Raising a lower bound a few operators at a time: 10 electrons in 7 orbitals of tert-butyl chloride

tert-butyl chloride (C₄H₉Cl, SMILES CC(C)(C)Cl, with its heavy atoms numbered from the left). Bond lengths in Å: C1–C2 1.52; C2–Cl 1.81. We keep 10 electrons in 7 localized RHF/6-31G orbitals, and freeze the other 40. Filled in the mean field: 1 = s(Cl), 2 = σ(C1–C2), 3 = σ(C2–Cl), 4 = px(Cl), 5 = pz(Cl). Empty: 6 = σ*(C2–Cl), 7 = σ*(C1–C2).

Let a_p and b_p remove an up and a down electron from orbital p, and E_pq = a_p†a_q + b_p†b_q. Then H = Σ h_pq E_pq + ½ Σ (pq|rs) (E_pq E_rs − δ_qr E_ps) is defined by these rounded integrals, with h_pq = h_qp and (pq|rs) = (qp|rs) = (rs|pq). Any others are set to zero. That can drop small repulsion integrals. With that and the rounding, this H is only a model of the active space. Energies are in millihartree.
h11 = −4621, h22 = −3517, h33 = −4471, h44 = −4104, h55 = −4107, h66 = −3545, h77 = −2553, h12 = 14, h13 = −336, h14 = 13, h15 = 22, h16 = 155, h17 = −7, h23 = −170, h24 = 36, h25 = 63, h26 = −144, h27 = 307, h34 = 14, h35 = 23, h36 = 323, h37 = 6, h45 = −3, h46 = −2, h47 = 28, h56 = −4, h57 = 49, h67 = 136
(11|11) = 610, (11|22) = 215, (11|33) = 418, (11|44) = 518, (11|55) = 518, (11|66) = 369, (11|77) = 212, (22|22) = 692, (22|33) = 360, (22|44) = 234, (22|55) = 236, (22|66) = 424, (22|77) = 629, (33|33) = 584, (33|44) = 432, (33|55) = 432, (33|66) = 516, (33|77) = 357, (44|44) = 524, (44|55) = 466, (44|66) = 369, (44|77) = 230, (55|55) = 524, (55|66) = 369, (55|77) = 232, (66|66) = 542, (66|77) = 426, (77|77) = 620
(13|13) = 37, (14|14) = 104, (15|15) = 104, (16|16) = 42, (23|23) = 13, (26|26) = 24, (27|27) = 154, (34|34) = 30, (35|35) = 30, (36|36) = 131, (37|37) = 12, (45|45) = 29, (46|46) = 15, (56|56) = 15, (67|67) = 26
(11|13) = −16, (11|16) = 35, (11|26) = 17, (11|27) = −23, (11|36) = −114, (11|37) = 8, (11|47) = −10, (11|57) = −17, (11|67) = −16, (22|12) = −10, (22|13) = 12, (22|15) = −11, (22|16) = −39, (22|23) = 11, (22|27) = −15, (22|35) = −13, (22|36) = 108, (22|37) = −26, (22|47) = 8, (22|57) = 13, (33|13) = 52, (33|16) = −57, (33|23) = 23, (33|25) = −9, (33|26) = 27, (33|27) = −75, (33|67) = −18, (44|13) = 25, (44|16) = −11, (44|26) = 17, (44|27) = −27, (44|36) = −92, (44|47) = −8, (44|57) = −12, (44|67) = −15, (55|13) = 25, (55|16) = −11, (55|26) = 17, (55|27) = −26, (55|36) = −92, (55|57) = −14, (55|67) = −15, (66|13) = 23, (66|16) = −45, (66|23) = 18, (66|26) = 15, (66|27) = −108, (66|36) = 70, (77|12) = −8, (77|13) = 11, (77|15) = −8, (77|16) = −39, (77|27) = −8, (77|35) = −8, (77|36) = 111, (77|37) = −22, (77|47) = 8, (77|57) = 13
(13|16) = −36, (13|36) = −12, (14|34) = 27, (14|46) = −15, (15|35) = 27, (15|56) = −15, (16|27) = 13, (16|36) = −15, (23|26) = 16, (23|27) = −12, (23|36) = 8, (23|37) = −10, (23|67) = −15, (26|37) = −13, (26|67) = −23, (27|36) = −46, (34|46) = −19, (35|56) = −19, (36|37) = −9, (36|57) = 9, (37|67) = 15

E₀ is the lowest energy of this finite-basis H for 10 electrons with total spin 0. ⟨H⟩ is linear in the moments γ_pq = ⟨E_pq⟩ and Γ(pq|rs) = ⟨E_pq E_rs⟩ − δ_qr γ_ps, the spin-free one- and two-electron reduced density matrices (RDMs). As H is real, we can take the state to be real, with γ_pq = γ_qp and Γ(pq|rs) = Γ(rs|pq) = Γ(qp|sr). Minimizing ⟨H⟩ over all values of the moments that meet a chosen set of necessary conditions is a semidefinite program, and gives a lower bound (the variational 2-RDM method, or bootstrap).

Our operators are the excitations E_pq, the triplet excitations M_pq = √6 b_p†a_q, the singlet pairs S_pq = b_q a_p + b_p a_q, the triplet pairs T_pq = √6 a_q a_p, the hole pairs S† and T†, and c_p = √2 a_p and c†. The square roots only clear fractions. Averaging a state over all directions of its spin leaves γ and Γ unchanged, so we always do so, for trial states too. Then γ and Γ determine the averages of our operators' products. Normal ordering gives
⟨E_pq†E_rs⟩ = δ_pr γ_qs + Γ(qp|rs)
⟨S_pq†S_rs⟩ = Γ(pr|qs) + Γ(ps|qr)
⟨T_pq†T_rs⟩ = Γ(pr|qs) − Γ(ps|qr)
For holes, add 2δ_pq w_rs + 2δ_rs w_pq − δ_ps w_rq − δ_rq w_ps to each Γ(pq|rs), where w = δ − γ.

The N-representability conditions that we impose are:
- Sum rules, two for the number of electrons and one for the total spin: Σ γ_pp = 10, Σ_r Γ(pq|rr) = 9γ_pq and Σ_r Γ(pr|rq) = −3γ_pq.
- Box bounds: 0 ≤ γ_pp ≤ 2, 0 ≤ Γ(pp|qq) ≤ 4, and any other γ is within ±1 and Γ within ±2.
- ⟨A†A⟩ ≥ 0 for each single operator A above.
- The square O†O has ⟨O†O⟩ ≥ 0 for every real combination O of the operators in a chosen basis, so that their moment matrix ⟨A†B⟩ is positive semidefinite. It has a block for each type of operator, and the constant 1 counts as type E. Complete blocks give the P (S, T), Q (S†, T†) and G (E, M) conditions.

This H is small enough to diagonalize, so we do that first. To make a trial state, we take the main kets of the exact lowest state, and optimize and round their amplitudes. This trial state, which we don't normalize, gives an upper bound. In its kets, pq creates the singlet pair a_p†b_q† + a_q†b_p†, and pp creates a_p†b_p†.
ψ = 500|11 22 33 44 55⟩ − 50|11 22 44 55 66⟩ − 42|11 33 44 55 77⟩ − 12|13 22 44 55 66⟩ − 10|11 22 33 47 55⟩ − 10|22 33 44 55 66⟩ + 9|11 22 37 44 55⟩ − 7|11 33 44 55 66⟩ + 6|11 22 36 44 55⟩ − 6|11 23 44 55 67⟩ + 6|11 27 36 44 55⟩ − 5|11 22 33 44 66⟩ − 5|11 22 33 55 66⟩ − 5|11 23 44 55 66⟩ + 5|11 44 55 66 77⟩ + 4|11 22 33 44 56⟩ − 4|11 26 33 44 55⟩ − 4|16 27 33 44 55⟩ + 3|11 22 33 46 55⟩ − 3|11 23 44 55 77⟩ − 2|11 22 36 44 57⟩ + 2|11 22 44 55 67⟩ − 2|11 22 44 55 77⟩ − 2|11 27 44 55 66⟩ − 2|16 22 33 44 55⟩ + |11 22 36 47 55⟩ + |11 25 33 44 77⟩ + |12 33 44 55 66⟩ − |13 27 44 55 66⟩ + |13 44 55 66 77⟩ + |17 22 33 44 55⟩
Its energy is U ≈ −24117.651, and its correlation energy, counted from its first ket, is 34. The orbitals hold 2.00, 1.98, 1.98, 2.00, 2.00, 0.03 and 0.02 electrons, each rounded separately. By the gap we mean U minus the lower bound, and by a gain or loss a rise or fall of the lower bound. We also solve with complete blocks beforehand, and use that bound and E₀ to judge our progress and decide when to stop.

We start from the 149 operators that come nearest to annihilating ψ, and add 4 by a quick search that, after each solve, takes the candidate with the highest estimated gain per operator. That gives this basis:
Block E: all but the constant, E11, E22, E33, E44, E55, E61, E62, E63, E64, E65, E71, E73, E74 and E75
Block M: all but M61, M62, M64, M65, M71, M72, M74 and M75
Block S: S16, S17, S26, S27, S36, S37, S46, S47, S56, S57, S66, S67, S77
Block S†: all but S67† and S77†
Block T: T16, T17, T26, T27, T36, T37, T46, T47, T56, T57, T67
Block T†: all but T67†
Block c: c6, c7
Block c†: all but c6† and c7†
The bound is then −24144.98.

At each step we look for single operators or small groups that would rule out the current minimizer, and shortlist them, mainly by cheap estimates that use ψ. We try each candidate by solving again, and keep the one that raises the bound most per operator. Those that we show or work through are picked afterwards: the winner, and a sample that favours large gains and violations. Choices are made before rounding, and ties or very near ties are broken arbitrarily. Gains, losses and computed bounds follow from the rounded gaps, so a very small gain or loss shows as zero. Moments, matrix entries, weights and other diagnostics are each rounded from unrounded values, so they can disagree in the last digits, or show as zero when small. Numbers are computed in floating point unless they are called proved. Proved bounds are rounded outwards, and the windows between them come from the printed numbers, as do percentages. By the minimizer we mean the optimal moments, taken near their analytic centre if they aren't unique.

The dual solution is a certificate: it writes ⟨H⟩ as the bound plus nonnegative terms, such as weighted squares. A term's slack is its value in ψ, so the slacks add up to the gap and show where the bound, or ψ, falls short. In a tight certificate, an operator's square can therefore have a large weight only if the operator nearly annihilates ψ. A certificate's split into squares isn't unique, so squares that we quote in different places can come from different splits. If a square averages to −v at the minimizer, forcing it up to zero should raise the bound by about kv²/2, where k is its stiffness. A new operator often gains more than that, since it allows other squares too. One extra solve gives the stiffness of every square: 1/k = gᵀ(∇²Φ)⁻¹g, where g is the gradient of that average with respect to the independent moments, and Φ = −μ Σ log det is the interior-point solver's barrier, summed over the blocks and scalar inequalities, at the central path's point with μ = gap/200.

Step 1. The gap is 27.33. We try 25 candidates, and show 9.
(a) The minimizer has Γ(27|36) = 0.27 (0.07 in ψ; coefficient −92 in ⟨H⟩, counting every term with this moment) and Γ(27|27) = −0.32 (−0.17 in ψ; coefficient 154 in ⟨H⟩). For A = E27, B = E36, C = E72 and D = E63,
⟨A†A⟩ = γ77 + Γ(27|72) = 0.052
⟨A†B⟩ = Γ(27|63) = −0.041, ⟨B†B⟩ = γ66 + Γ(36|63) = 0.04
⟨A†C⟩ = Γ(27|27) = −0.32, ⟨B†C⟩ = Γ(27|36) = 0.27, ⟨C†C⟩ = γ22 + Γ(27|72) = 1.99
⟨A†D⟩ = Γ(27|36) = 0.27, ⟨B†D⟩ = Γ(36|36) = −0.26, ⟨C†D⟩ = Γ(27|63) = −0.04, ⟨D†D⟩ = γ33 + Γ(36|63) = 1.95
So O = A − 0.9B + 0.3C − 0.2D has ⟨O†O⟩ = −0.12, against 0.083 in ψ.
Adding E63 would give the enlarged matrix the lowest eigenvalue −0.071, whose eigenvector's square has stiffness 2800, which suggests a gain of 7.1. It gains 10.39.
(b) The minimizer has Γ(27|27) = −0.32 (−0.17 in ψ; coefficient 154 in ⟨H⟩), Γ(22|22) = 1.95 and Γ(77|77) = 0.000. For O = S77 + 0.2 S22,
⟨O†O⟩ = 2Γ(77|77) + 0.08Γ(22|22) + 0.8Γ(27|27) = 0.000 + 0.156 − 0.256 = −0.100, against 0.054 in ψ.
Adding S22 would give eigenvalue −0.11 and stiffness 680, so we expect 4.1. It gains 7.79.
Gains from other candidates: E61 → 1.51; M61 → 0.07; M62 → 1.62; M71 → 0.01; M72 → 7.54; S33 → 0.46; S77† → 8.31.
We keep E63, which moves an electron from σ(C2–Cl) to σ*(C2–Cl). To see why E36 and E63 go together, note that E36|11 22 44 55 66⟩ = E63|11 22 33 44 55⟩. These kets have amplitudes −50 and 500 in ψ, so they cancel in E36 + 0.1 E63. Its square averages to 0.0048 in ψ, against 0.024 for E36 alone.

Step 2. The gap is 16.94. We try 25 candidates, and show 9.
Terms with most slack, taking at most one from each block: the square of E27 − 0.21 E42 + 0.17 E72 + 0.17 E16 + … with weight 443 has 5.6; the square of M27 − 0.59 M36 + 0.32 M53 − 0.27 M11 + … with weight 41 has 2.7.
The minimizer has Γ(37|37) = −0.10 (−0.01 in ψ; coefficient 12 in ⟨H⟩), Γ(77|77) = 0.001 (0.014 in ψ), Γ(67|67) = −0.003 (0.003 in ψ; coefficient 26 in ⟨H⟩), Γ(33|33) = 1.97, Γ(36|36) = −0.22 and Γ(66|66) = 0.019. For O = S66 + S77 + 0.2 S33,
⟨O†O⟩ = 2Γ(66|66) + 2Γ(77|77) + 0.08Γ(33|33) + 4Γ(67|67) + 0.8Γ(36|36) + 0.8Γ(37|37) = 0.038 + 0.002 + 0.158 − 0.012 − 0.176 − 0.080 = −0.070, against 0.083 in ψ.
Adding S33 would give eigenvalue −0.039 and stiffness 910, so we expect 0.69. It gains 1.00.
Other candidates:
add | lowest eigenvector of the enlarged matrix | eigenvalue −v | eigenvector's square in ψ | k | kv²/2 | gain
E61 | 0.7 E27 + 0.6 E16 − 0.4 E36 + 0.05 E61 + … | −0.0044 | 0.0081 | 760 | 0.01 | 0.69
E62 | 0.8 E37 − 0.5 E26 + 0.3 E67 − 0.09 E62 + … | −0.016 | 0.016 | 1800 | 0.23 | 1.30
E73 | 0.7 E26 − 0.6 E37 + 0.2 E27 − 0.09 E73 + … | −0.015 | 0.017 | 4100 | 0.46 | 1.16
M62 | 0.7 M26 − 0.6 M37 + 0.2 M17 − 0.08 M62 + … | −0.031 | 0.030 | 31 | 0.01 | 0.99
M72 | 0.9 M27 − 0.3 M36 − 0.2 M72 − 0.09 M37 + … | −0.17 | 0.059 | 25 | 0.36 | 8.58
S22 | S77 + 0.3 S66 + 0.2 S22 − 0.04 S67 + … | −0.11 | 0.031 | 830 | 5.0 | 7.87
S23 | 0.8 S77 + 0.4 S67 + 0.2 S37 − 0.08 S23 + … | −0.0050 | 0.029 | 2900 | 0.04 | 0.10
S77† | 0.9 S22† + 0.3 S33† + 0.2 S77† − 0.09 S13† + … | −0.11 | 0.036 | 810 | 4.9 | 7.70
We keep M72, which moves an electron from σ(C1–C2) to σ*(C1–C2) and flips its spin. Note that M27|11 33 44 55 77⟩ = −M72|11 22 33 44 55⟩. These kets have amplitudes −42 and 500 in ψ, so they cancel in M27 − 0.084 M72. Its square averages to 0.0012 in ψ, against 0.043 for M27 alone. The new certificate has M72 in the square of M27 + 0.31 M42 + 0.15 M57 − 0.12 M72 + …, with weight 108, and its cross terms with M72 supply 75 of the coefficient 154 of Γ(27|27) in ⟨H⟩.

Step 3. The gap is 8.36. We try 30 candidates, and show 8.
Slack in each block or other part of the certificate, leaving out any that rounds to zero: E 2.9, M 2.7, S 0.1, S† 1.9, T† 0.8.
Terms with most slack: the square of S33† + 0.77 S47† + 0.75 S11† + 0.64 S22† + … with weight 64 has 1.4; the square of M12 + 0.76 M67 + 0.56 M27 + 0.51 M11 + … with weight 37 has 1.3; the square of E27 + 0.35 E16 − 0.34 E36 − 0.19 E57 + … with weight 286 has 1.2.
The off-diagonal moments that lower the minimizer's energy most, relative to ψ, are Γ(11|36) = 0.074 (0.041 in ψ; coefficient −228 in ⟨H⟩), Γ(27|27) = −0.21 (−0.17 in ψ; coefficient 154 in ⟨H⟩), Γ(36|55) = 0.074 (0.041 in ψ; coefficient −184 in ⟨H⟩) and Γ(36|44) = 0.074 (0.041 in ψ; coefficient −184 in ⟨H⟩).
The minimizer has Γ(37|73) = −0.023 (−0.016 in ψ; coefficient 12 in ⟨H⟩) and Γ(47|74) = −0.024 (−0.016 in ψ; coefficient 0 in ⟨H⟩). For A = E37, B = E47, C = E26 and D = E44,
⟨A†A⟩ = γ77 + Γ(37|73) = 0.00303
⟨A†B⟩ = Γ(37|74) = −0.00086, ⟨B†B⟩ = γ77 + Γ(47|74) = 0.0021
⟨A†C⟩ = Γ(26|73) = 0.00047, ⟨B†C⟩ = Γ(26|74) = 0.00037, ⟨C†C⟩ = γ66 + Γ(26|62) = 0.0064
⟨A†D⟩ = Γ(37|44) = 0.0916, ⟨B†D⟩ = γ47 + Γ(44|47) = −0.065, ⟨C†D⟩ = Γ(26|44) = −0.072, ⟨D†D⟩ = γ44 + Γ(44|44) = 3.99
So O = A − 0.7B − 0.5C − 0.04D has ⟨O†O⟩ = −0.00081, against 0.00085 in ψ.
Adding E44 would give eigenvalue −0.0047 and stiffness 14000, so we expect 0.15. It gains 0.29.
Other candidates:
add | eigenvector | −v | in ψ | k | kv²/2 | gain
E22, E33 | 0.5 E77 − 0.5 E66 − 0.4 E33 + 0.4 E22 + … | −0.016 | 0.0031 | 7800 | 1.0 | 2.34
E22, E33, E62 | 0.5 E77 − 0.4 E66 − 0.4 E33 + 0.4 E22 + … | −0.018 | 0.0048 | 6600 | 1.1 | 2.93
E22, E33, E73 | 0.5 E77 − 0.5 E66 + 0.4 E22 − 0.4 E33 + … | −0.017 | 0.0024 | 7400 | 1.1 | 2.79
M62 | 0.8 M26 − 0.4 M37 + 0.2 M17 − 0.09 M62 + … | −0.041 | 0.025 | 1200 | 1.0 | 1.54
S22 | 0.8 S77 + 0.5 S66 + 0.1 S22 + 0.1 S36 + … | −0.048 | 0.023 | 1100 | 1.3 | 2.09
S22, S33 | 0.7 S66 + 0.7 S77 + 0.1 S22 + 0.09 S33 + … | −0.073 | 0.017 | 670 | 1.8 | 2.65
S33 | 0.9 S66 + 0.4 S77 − 0.1 S27 + 0.1 S33 + … | −0.019 | 0.017 | 1600 | 0.29 | 0.40
We keep S22, which takes a singlet pair from σ(C1–C2). Note that S77|11 33 44 55 77⟩ = S22|11 22 33 44 55⟩. These kets have amplitudes −42 and 500 in ψ, so they cancel in S77 + 0.084 S22. Its square averages to 0.00046 in ψ, against 0.028 for S77 alone. The new certificate has S22 in the square of S77 + 0.2 S66 + 0.1 S22 + 0.08 S37 + …, with weight 108, and its cross terms with S22 supply 45 of the coefficient 154 of Γ(27|27) in ⟨H⟩.

Step 4. The gap is 6.27. We try 29 candidates, and show 9.
Terms with most slack: the square of E27 + 0.64 E16 − 0.44 E36 − 0.22 E57 + … with weight 195 has 1.1; the square of S33† + 0.88 S11† + 0.79 S36† + 0.68 S47† + … with weight 52 has 0.7.
(a) The minimizer has Γ(37|37) = −0.064 (−0.01 in ψ; coefficient 12 in ⟨H⟩), Γ(26|26) = −0.080 (−0.03 in ψ; coefficient 24 in ⟨H⟩), Γ(27|27) = −0.187 (−0.166 in ψ; coefficient 154 in ⟨H⟩), Γ(22|22) = 1.97, Γ(23|23) = 0.01, Γ(33|33) = 1.97, Γ(36|36) = −0.212, Γ(66|66) = 0.028, Γ(67|67) = 0.0033 and Γ(77|77) = 0.019. For O = S77 + 0.9 S66 + 0.1 S22 + 0.1 S33,
⟨O†O⟩ = 2Γ(77|77) + 1.62Γ(66|66) + 0.02Γ(22|22) + 0.02Γ(33|33) + 3.6Γ(67|67) + 0.4Γ(27|27) + 0.4Γ(37|37) + 0.36Γ(26|26) + 0.36Γ(36|36) + 0.04Γ(23|23) = 0.162 (diagonal) − 0.193 (cross terms) = −0.031, against 0.0079 in ψ.
Adding S33 would give eigenvalue −0.023 and stiffness 1600, so we expect 0.42. It gains 0.56.
(b) The minimizer has Γ(22|22) = 1.968 (1.981 in ψ) and Γ(27|27) = −0.187 (−0.166 in ψ; coefficient 154 in ⟨H⟩). For A = S22†, B = S77† and C = S66†,
⟨A†A⟩ = 4 − 4γ22 + 2Γ(22|22) = 0.023
⟨A†B⟩ = 2Γ(27|27) = −0.37, ⟨B†B⟩ = 4 − 4γ77 + 2Γ(77|77) = 3.94
⟨A†C⟩ = 2Γ(26|26) = −0.16, ⟨B†C⟩ = 2Γ(67|67) = 0.01, ⟨C†C⟩ = 4 − 4γ66 + 2Γ(66|66) = 3.91
So O = A + 0.1B + 0.04C has ⟨O†O⟩ = −0.018, against 0.0038 in ψ.
Adding S77† would give eigenvalue −0.028 and stiffness 140, so we expect 0.05. It gains 1.17.
Gains from other candidates: E11 → 0.25; E22 → 0.23; E22 and E33 → 1.52; E33 → 0.26; E61 → 1.04; M62 → 0.60; S67† → 0.22.
We keep S77†, which puts a singlet pair into σ*(C1–C2). Note that S22†|11 33 44 55 77⟩ = S77†|11 22 33 44 55⟩. These kets have amplitudes −42 and 500 in ψ, so they cancel in S22† + 0.084 S77†. Its square averages to 0.00082 in ψ, against 0.029 for S22† alone.

Step 5. The gap is 5.10. We try 29 candidates, and show 11.
(a) The minimizer has Γ(47|74) = −0.020 (−0.016 in ψ; coefficient 0 in ⟨H⟩). For A = E47 and B = E44,
⟨A†A⟩ = γ77 + Γ(47|74) = 0.0018
⟨A†B⟩ = γ47 + Γ(44|47) = −0.113, ⟨B†B⟩ = γ44 + Γ(44|44) = 3.99
So O = A + 0.03B has ⟨O†O⟩ = −0.0014, against 0.00051 in ψ.
Adding E44 would give eigenvalue −0.0065 and stiffness 15000, so we expect 0.32. It gains 0.47.
(b) The minimizer has Γ(27|36) = 0.100 (0.071 in ψ; coefficient −92 in ⟨H⟩) and Γ(16|27) = −0.07 (−0.03 in ψ; coefficient 26 in ⟨H⟩). For A = E27, B = E72, C = E63 and D = E61,
⟨A†A⟩ = γ77 + Γ(27|72) = 0.0211
⟨A†B⟩ = Γ(27|27) = −0.1760, ⟨B†B⟩ = γ22 + Γ(27|72) = 1.98
⟨A†C⟩ = Γ(27|36) = 0.100, ⟨B†C⟩ = Γ(27|63) = −0.02, ⟨C†C⟩ = γ33 + Γ(36|63) = 1.97
⟨A†D⟩ = Γ(16|27) = −0.067, ⟨B†D⟩ = Γ(16|72) = 0.01, ⟨C†D⟩ = γ13 + Γ(16|63) = 0.00, ⟨D†D⟩ = γ11 + Γ(16|61) = 1.97
So O = A + 0.1B − 0.05C + 0.03D has ⟨O†O⟩ = −0.0014, against 0.0017 in ψ.
Adding E61 would give eigenvalue −0.0055 and stiffness 880, so we expect 0.01. It gains 1.00.
Gains from other candidates: E11 → 0.47; E33 → 0.47; E62 → 0.05; M61 → 0.15; M62 → 0.21; S23 → 0.23; S67† → 0.22; T24 → 0.02; T67† → 0.61.
We keep E61, which moves an electron from s(Cl) to σ*(C2–Cl).

Step 6. The gap is 4.10. We try 28 candidates, and show 12.
Slack by part: E 1.22, M 0.85, S 0.61, S† 0.58, T† 0.84.
Terms with most slack: the square of E27 + 0.85 E23 − 0.79 E32 + 0.73 E67 + … with weight 47 has 0.6; the square of T36† + T27† − 0.29 T34† + 0.28 T26† + … with weight 56 has 0.6.
(a) The minimizer has γ66 = 0.033 (0.027 in ψ). For A = T46†, B = T36† and C = T67†,
⟨A†A⟩ = 6 − 3γ44 − 3γ66 + Γ(44|66) − Γ(46|64) = 0.002
⟨A†B⟩ = −3γ34 + Γ(34|66) − Γ(36|64) = −0.0008, ⟨B†B⟩ = 6 − 3γ33 − 3γ66 + Γ(33|66) − Γ(36|63) = 0.002
⟨A†C⟩ = 3γ47 + Γ(46|67) − Γ(47|66) = −0.18, ⟨B†C⟩ = 3γ37 + Γ(36|67) − Γ(37|66) = 0.13, ⟨C†C⟩ = 6 − 3γ66 − 3γ77 + Γ(66|77) − Γ(67|76) = 5.85
So O = A − 0.7B + 0.05C has ⟨O†O⟩ = −0.0084, against 0.0024 in ψ.
Adding T67† would give eigenvalue −0.0094 and stiffness 190, so we expect 0.01. It gains 0.81.
(b) The minimizer has γ47 = −0.058 (−0.039 in ψ; coefficient 56 in ⟨H⟩), Γ(47|74) = −0.0196 (−0.0161 in ψ; coefficient 0 in ⟨H⟩), γ37 = 0.045, γ77 = 0.0214, Γ(37|73) = −0.018 and Γ(37|74) = −0.0010. For O = E47 − 0.5 E37 + 0.1,
⟨O†O⟩ = [γ77 + Γ(47|74)] + 0.25[γ77 + Γ(37|73)] + 0.01 − Γ(37|74) + 0.2γ47 − 0.1γ37 = 0.0018 + 0.0009 + 0.0100 + 0.0010 − 0.0116 − 0.0045 = −0.0024, against 0.0021 in ψ.
Adding the constant would give eigenvalue −0.0075 and stiffness 15000, so we expect 0.42. It gains 0.59.
(c) The minimizer has Γ(47|74) = −0.0196 (−0.0161 in ψ; coefficient 0 in ⟨H⟩) and γ47 = −0.058 (−0.039 in ψ; coefficient 56 in ⟨H⟩). For A = E47 and B = E44,
⟨A†A⟩ = γ77 + Γ(47|74) = 0.0018
⟨A†B⟩ = γ47 + Γ(44|47) = −0.117, ⟨B†B⟩ = γ44 + Γ(44|44) = 3.99
So O = A + 0.03B has ⟨O†O⟩ = −0.0016, against 0.00051 in ψ.
Adding E44 would give eigenvalue −0.0076 and stiffness 14000, so we expect 0.40. It gains 0.59.
Gains from other candidates: E33 → 0.59; E62 → 0.08; M62 → 0.18; S11, S13 and S33 → 0.21; S13, S23 and S33 → 0.41; S23 → 0.22; S24 → 0.11; S25 → 0.03; S33 → 0.13.
We keep T67†, which puts a triplet pair into σ*(C2–Cl) and σ*(C1–C2). Note that T36†|11 22 37 44 55⟩ = T67†|11 22 33 44 55⟩. These kets have amplitudes 9 and 500 in ψ, so they cancel in T36† − 0.018 T67†. Its square averages to 0.0013 in ψ, against 0.0031 for T36† alone.

Step 7. The gap is 3.29. We try 25 candidates, and show 14.
(a) The minimizer has Γ(67|67) = 0 (0.0033 in ψ; coefficient 26 in ⟨H⟩), Γ(26|26) = −0.049 (−0.027 in ψ; coefficient 24 in ⟨H⟩), Γ(36|36) = −0.210 (−0.197 in ψ; coefficient 131 in ⟨H⟩), Γ(22|22) = 1.98, Γ(23|23) = 0.01, Γ(27|27) = −0.175, Γ(33|33) = 1.97, Γ(37|37) = −0.013, Γ(66|66) = 0.0264 and Γ(77|77) = 0.0165. For O = S77 + 0.8 S66 + 0.1 S22 + 0.1 S33,
⟨O†O⟩ = 2Γ(77|77) + 1.28Γ(66|66) + 0.02Γ(22|22) + 0.02Γ(33|33) + 3.2Γ(67|67) + 0.4Γ(27|27) + 0.4Γ(37|37) + 0.32Γ(26|26) + 0.32Γ(36|36) + 0.04Γ(23|23) = 0.1458 (diagonal) − 0.1577 (cross terms) = −0.0119, against 0.0074 in ψ.
Adding S33 would give eigenvalue −0.0088 and stiffness 3300, so we expect 0.13. It gains 0.16.
(b) For A = S23†, B = S15† and C = S67†,
⟨A†A⟩ = 2 − γ22 − γ33 + Γ(22|33) + Γ(23|32) = 0.0052
⟨A†B⟩ = Γ(12|53) + Γ(13|52) = 0.0000, ⟨B†B⟩ = 2 − γ11 − γ55 + Γ(11|55) + Γ(15|51) = 0
⟨A†C⟩ = Γ(26|37) + Γ(27|36) = 0.110, ⟨B†C⟩ = Γ(16|57) + Γ(17|56) = −0.031, ⟨C†C⟩ = 2 − γ66 − γ77 + Γ(66|77) + Γ(67|76) = 1.96
So O = A − 0.9B − 0.07C has ⟨O†O⟩ = −0.0045, against 0.0030 in ψ.
Adding S67† would give eigenvalue −0.0052 and stiffness 71, so we expect less than 0.01. It gains 0.25.
Gains from other candidates: E44 → 0.41; the constant → 0.41; E11 → 0.41; E33 → 0.41; E55 → 0.41; E62 → 0.10; E74 → 0.05; E75 → 0.04; M62 → 0.18; S13, S23 and S33 → 0.44; S23 → 0.15; S24 → 0.05.
We keep E44, which counts the electrons in px(Cl).

Step 8. The gap is 2.875. We try 26 candidates, and show 7.
Off the diagonal, the energy is lowered most by Γ(36|36) = −0.208 (−0.197 in ψ; coefficient 131 in ⟨H⟩), γ27 = −0.0003 (0.0021 in ψ; coefficient 614 in ⟨H⟩) and Γ(27|27) = −0.176 (−0.166 in ψ; coefficient 154 in ⟨H⟩).
add | eigenvector | −v | in ψ | k | kv²/2 | gain
E22, E33 | 0.4 E33 − 0.4 E22 − 0.4 E77 + 0.4 E66 + … | −0.0038 | 0.0024 | 30000 | 0.22 | 0.597
E22, E33, E73 | 0.4 E33 − 0.4 E27 − 0.4 E77 − 0.4 E22 + … | −0.0045 | 0.0015 | 33000 | 0.33 | 0.791
E33 | 0.6 E27 + 0.4 E44 − 0.4 E33 − 0.3 E66 + … | −0.0018 | 0.0019 | 50000 | 0.081 | 0.209
M61 | 0.6 M36 − 0.5 M16 − 0.5 M27 + 0.03 M61 + … | −0.0046 | 0.0024 | 7100 | 0.075 | 0.145
M62 | 0.7 M26 − 0.4 M37 − 0.3 M36 − 0.04 M62 + … | −0.0056 | 0.0051 | 4000 | 0.063 | 0.116
S24 | 0.8 S27 + 0.4 S77 − 0.3 S67 + 0.019 S24 + … | −0.00067 | 0.0028 | 110000 | 0.025 | 0.044
S67† | 0.7 S23† − 0.5 S15† − 0.3 S22† − 0.06 S67† + … | −0.0040 | 0.0019 | 81 | 0.001 | 0.194
We keep E22 and E33. The sum E22 + E77 counts the electrons in σ(C1–C2) and σ*(C1–C2) together, and that number fluctuates much less than its parts: its variance is 0.0028 in ψ, against 0.031 for E22 alone. The new certificate has E22 in the square of E36 + 0.97 E22 − 0.97 E23 + 0.93 E77 + …, with weight 42.

Step 9. The gap is 2.278. We try 24 candidates, and show 10.
Terms with most slack: the square of E23 − 0.81 E22 − 0.79 E32 − 0.76 E77 + … with weight 52 has 0.7; the square of S77 − 0.47 S27 + 0.29 S66 + 0.24 S36 + … with weight 51 has 0.25.
(a) The minimizer has Γ(26|37) = 0.023 (0.000 in ψ; coefficient −26 in ⟨H⟩) and Γ(16|57) = −0.014 (0.000 in ψ; coefficient 0 in ⟨H⟩). For A = S15†, B = S23† and C = S67†,
⟨A†A⟩ = 2 − γ11 − γ55 + Γ(11|55) + Γ(15|51) = 0
⟨A†B⟩ = Γ(12|53) + Γ(13|52) = 0, ⟨B†B⟩ = 2 − γ22 − γ33 + Γ(22|33) + Γ(23|32) = 0.0045
⟨A†C⟩ = Γ(16|57) + Γ(17|56) = −0.026, ⟨B†C⟩ = Γ(26|37) + Γ(27|36) = 0.096, ⟨C†C⟩ = 2 − γ66 − γ77 + Γ(66|77) + Γ(67|76) = 1.96
So O = A − 0.9B + 0.06C has ⟨O†O⟩ = −0.0028, against 0.0021 in ψ.
Adding S67† would give eigenvalue −0.0038 and stiffness 32, so we expect less than 0.001. It gains 0.141.
(b) The minimizer has Γ(26|73) = 0.0003 (−0.0005 in ψ; coefficient −26 in ⟨H⟩) and Γ(26|37) = 0.023 (0.000 in ψ; coefficient −26 in ⟨H⟩). For A = E37, B = E26, C = E33 and D = E62,
⟨A†A⟩ = γ77 + Γ(37|73) = 0.00262
⟨A†B⟩ = Γ(26|73) = 0.00032, ⟨B†B⟩ = γ66 + Γ(26|62) = 0.0026
⟨A†C⟩ = γ37 + Γ(33|37) = 0.078, ⟨B†C⟩ = Γ(26|33) = −0.036, ⟨C†C⟩ = γ33 + Γ(33|33) = 3.94
⟨A†D⟩ = Γ(26|37) = 0.023, ⟨B†D⟩ = Γ(26|26) = −0.047, ⟨C†D⟩ = Γ(26|33) = −0.04, ⟨D†D⟩ = γ22 + Γ(26|62) = 1.95
So O = A − 0.9B − 0.03C − 0.03D has ⟨O†O⟩ = −0.0012, against 0.0014 in ψ.
Adding E62 would give eigenvalue −0.0018 and stiffness 98000, so we expect 0.16. It gains 0.210.
Gains from other candidates: E11 → 0.033; E64 → 0.020; E71 → 0.010; E73 → 0.194; M61 → 0.140; M62 → 0.036; M75 → 0.012; S33 → 0.204.
We keep E62, which moves an electron from σ(C1–C2) to σ*(C2–Cl).

Step 10. The gap is 2.068. We try 24 candidates, and show 9.
Slack by part: E 1.09, M 0.24, S 0.20, S† 0.17, T† 0.37.
Off the diagonal, the energy is lowered most by Γ(27|27) = −0.175 (−0.166 in ψ; coefficient 154 in ⟨H⟩), Γ(36|36) = −0.207 (−0.197 in ψ; coefficient 131 in ⟨H⟩) and γ13 = 0.0073 (0.0063 in ψ; coefficient −672 in ⟨H⟩).
add | eigenvector | −v | in ψ | k | kv²/2 | gain
E73 | 0.4 E43 + 0.4 E27 − 0.3 E37 − 0.03 E73 + … | −0.0013 | 0.0011 | 160000 | 0.14 | 0.187
M61 | 0.7 M36 − 0.5 M16 − 0.4 M27 + 0.03 M61 + … | −0.0039 | 0.0013 | 8900 | 0.068 | 0.128
M62 | 0.6 M27 − 0.5 M43 − 0.3 M46 − 0.012 M62 + … | −0.00024 | 0.00066 | 45000 | 0.001 | 0.009
M64 | 0.7 M46 − 0.3 M17 + 0.3 M27 − 0.013 M64 + … | −0.00045 | 0.00064 | 34 | <0.001 | 0.010
M65 | 0.7 M56 + 0.6 M17 − 0.2 M26 − 0.016 M65 + … | −0.0012 | 0.00053 | 1600 | 0.001 | 0.040
M75 | 0.6 M16 + 0.4 M45 + 0.4 M36 − 0.015 M75 + … | −0.00059 | 0.00065 | 48 | <0.001 | 0.010
S23 | 0.9 S77 + 0.3 S67 + 0.2 S66 − 0.03 S23 + … | −0.00055 | 0.0028 | 31000 | 0.005 | 0.015
S33 | 0.7 S77 + 0.6 S66 − 0.1 S27 + 0.07 S33 + … | −0.010 | 0.0038 | 3300 | 0.17 | 0.200
S67† | 0.5 S23† − 0.5 S15† + 0.3 S33† − 0.05 S67† + … | −0.0027 | 0.00087 | 11 | <0.001 | 0.090
We keep S33, which takes a singlet pair from σ(C2–Cl).

Step 11. The gap is 1.868. We try 28 candidates, and show 8.
add | eigenvector | −v | in ψ | k | kv²/2 | gain
E73 | 0.4 E27 + 0.4 E43 + 0.3 E77 − 0.03 E73 + … | −0.0011 | 0.0010 | 190000 | 0.11 | 0.182
E74 | 0.5 E77 + 0.5 E22 + 0.3 E27 + 0.017 E74 + … | −0.00032 | 0.00091 | 630 | <0.001 | 0.056
E75 | 0.6 E16 + 0.6 E36 − 0.3 E45 + 0.021 E75 + … | −0.00044 | 0.00038 | 500 | <0.001 | 0.056
M61 | 0.7 M36 − 0.5 M16 − 0.3 M27 + 0.03 M61 + … | −0.0039 | 0.0013 | 7900 | 0.060 | 0.140
S11, S13 | 0.9 S66 − 0.4 S27 + 0.2 S77 − 0.2 S67 + … | −0.0030 | 0.0015 | 9100 | 0.041 | 0.075
S25 | 0.9 S77 − 0.2 S67 + 0.2 S66 + 0.008 S25 + … | −0.00014 | 0.0011 | 67000 | 0.001 | 0.005
S44 | 0.6 S27 − 0.5 S77 − 0.5 S66 − 0.006 S44 + … | −0.00014 | 0.0027 | 5000 | <0.001 | 0.004
S67† | 0.5 S23† − 0.5 S15† + 0.3 S33† − 0.05 S67† + … | −0.0027 | 0.0011 | 10 | <0.001 | 0.100
We keep E73, which moves an electron from σ(C2–Cl) to σ*(C1–C2).

With 12 operators added, the bound is −24119.337 and the gap is 1.686. We stop here, because little is left to gain in this way.

To judge what completing one block would gain, we can add up kv²/2 over the negative eigenvectors that it would have at the last minimizer:
block | lowest eigenvalue | Σ kv²/2 | gain
E | −0.00056 | <0.001 | 0.152
M | −0.0042 | 0.001 | 0.182
S | −0.0038 | 0.001 | 0.113
S† | −0.0021 | <0.001 | 0.043
T | 0.0006 | 0 | 0.000
Completing every block, which gives all of P, Q and G, would leave a gap of 1.301. Adding the T1 and T2 conditions as well, ⟨O†O + OO†⟩ ≥ 0 for every cubic O, would leave 0.194.

Call an orbital full if it holds over 1.5 electrons in ψ, empty if under 0.5, and otherwise half-full. This is what the bound loses when a whole class of operators is taken out of the basis, leaving aside the constant and any linear operators:
block | takes electrons from | puts them into | operators | loss
E | full | full | 23 | 2.79
E | empty | full | 10 | 35.0
E | full | empty | 5 | 34.2
E | empty | empty | 4 | 2.11
M | full | full | 25 | 0.163
M | empty | full | 10 | 3.16
M | full | empty | 3 | 3.10
M | empty | empty | 4 | 0.071
S | empty, full | – | 10 | 0.078
S | full, full | – | 2 | 0.673
S | empty, empty | – | 3 | 0.673
S† | – | full, full | 15 | 64.3
S† | – | empty, full | 10 | 0.370
S† | – | empty, empty | 2 | 62.6
T | empty, full | – | 10 | 0.000
T | empty, empty | – | 1 | 0.000
T† | – | full, full | 10 | 0.480
T† | – | empty, full | 10 | 0.986
T† | – | empty, empty | 1 | 0.218

The sum-of-squares certificate for the conditions that we chose, rounded to rational numbers and verified in exact arithmetic, proves E₀ ≥ −24119.338. These are some of its main squares:
weight | operator | slack
457 | E27 − 0.14 E36 − 0.13 E66 + 0.09 E72 + … | 0.14
304 | E36 + 0.28 E45 + 0.2 E77 + 0.18 E22 + … | 0.12
64 | M27 − 0.31 M36 + 0.18 M66 + 0.17 M51 + … | 0.08
58 | M36 + 0.87 M16 − 0.24 M52 + 0.19 M57 + … | 0.03
35 | E23 − 0.96 E22 − 0.93 E77 − 0.88 E32 + … | 0.43
31 | S77 + 0.54 S66 − 0.44 S27 + 0.25 S36 + … | 0.10
Since E27 puts an electron into the nearly full σ(C1–C2), it nearly annihilates ψ, and its square averages to only 0.017 there.

With the trial state, we have proved −24119.338 ≤ E₀ ≤ −24117.651, a window of 1.687, or 5.0% of ψ's correlation energy. Our earlier diagonalization gave E₀ ≈ −24117.843, so the lower bound is off by 1.495 and the upper by 0.192.